2 + 3 unequal charges on the sphere S² with the Riesz repulsion 1/r²

5 classical particles lie on the unit sphere in ℝ³: 2 of kind A with charge q = 1 and 3 of kind B with charge q = 2. A pair at chord distance r has the energy qq′ times 1/r². Enclose the lowest total energy E₀.

Bounds are rounded outwards (lower ones down, upper ones up) after allowing for numerical error, which can move even a round value. Unless stated otherwise, gaps come from the printed bounds.

With t = x·y = 1 − r²/2, two unit charges have f(t) = 1/(2 − 2t). The zonal polynomials of S² are P₁ = t, P₂ = (3t² − 1)/2, P₃ = (5t³ − 3t)/2, P₄ = (35t⁴ − 30t² + 3)/8, … By the addition theorem, Σ_ij z_i z_j P_k(t_ij) ≥ 0 for any weights z.

First take z = q. Then any h = Σ c_k P_k ≤ f with c₁, c₂, … ≥ 0 gives E₀ ≥ [64c₀ − 14h(1)]/2, as Σq = 8 and Σq² = 14. That is the Delsarte–Yudin problem for M = 32/7 ≈ 4.571 equal particles. If their low multipoles vanished, a particle's partners would have Σ t^j = M⟨t^j⟩ − 1, with the uniform average ⟨t^j⟩, that is −1, 0.5238, −1, … The best h of degree m touches f at the nodes t of their Gauss or Radau rule, with weights w, and proves 7 Σ w f. The table uses the unrounded t and w.
m | t (w) | f(t) | lower bound
1 | −7/25 (3.57) | 0.3906 | 9.765
2 | −1 (0.42), −5/27 (3.16) | 0.2500, 0.4219 | 10.046

A single h touches f at the same t for all pairs, whatever their charges. Instead give pairs of the kinds a and b their own h_ab = c_ab + Σ G_k[a, b] P_k ≤ f. If the matrices G_k are positive semidefinite, each multipole term T_k = ½ Σ_ij q_i q_j G_k[a_i, a_j] P_k(t_ij) is nonnegative, and E is a constant plus Σ_pairs qq′(f − h_ab) + Σ T_k. A certificate of degree 2, checked in interval arithmetic, is
h_AA = 0.6129 + 0.624 P₁ + 0.261 P₂
h_AB = 0.5759 + 0.479 P₁ + 0.153 P₂
h_BB = 0.5276 + 0.368 P₁ + 0.09 P₂
The G_k pass an exact positivity test, with determinants 0.00019, 8.1×10⁻⁵. The constant is qq′c_ab for each pair, less ½q² Σ_k G_k[a, a] for each particle:
E₀ ≥ 1 × 0.6129 + 12 × 0.5759 + 12 × 0.5276 − 1 × 0.885 − 6 × 0.458 = 10.2219.

Semidefinite programs give the best certificates. The middle columns are the dual optimum's nearest shell with at least 0.05 partners, as t (partners), and are uncertified.
degree | A around A | A around B | B around B | lower bound | seconds
1 | −0.058 (1) | −0.203 (2) | −0.369 (2) | 9.843 | 0.07
2 | 0.199 (0.83) | −0.044 (1.64) | −0.36 (2) | 10.2270 | 0.1
3 | 0.199 (0.17) | −0.044 (2) | −0.36 (1.65) | 10.2270 | 0.1
6 | 0.199 (0.78) | −0.044 (1.67) | −0.36 (1.97) | 10.2270 | 0.1
12 | 0.199 (0.64) | −0.044 (1.74) | −0.36 (1.9) | 10.2270 | 0.3

The best of 800 numerical descents (point group D3h) has its nearest pairs in these ranges (up to four in a row).
pairs | t (partners) | energy of all such pairs
A around A | −1 (1) | 0.2500
A around B | 0 (2) | 6.0000
B around B | −0.5 (2) | 4.0000
So 10.2270 ≤ E₀ ≤ 10.2501. Relative to the upper bound, the gap is 2.0% with a single h of degree 2, and with matrices 4.0% at degree 1, 0.23% at 2, 0.23% at 3, 0.23% at 6 and 0.23% at 12.

From unrounded values, the last gap comes from f − h on BB pairs (46%), T₂ (31%), f − h on AB pairs (23%) and other terms, each no larger (under 1% in all).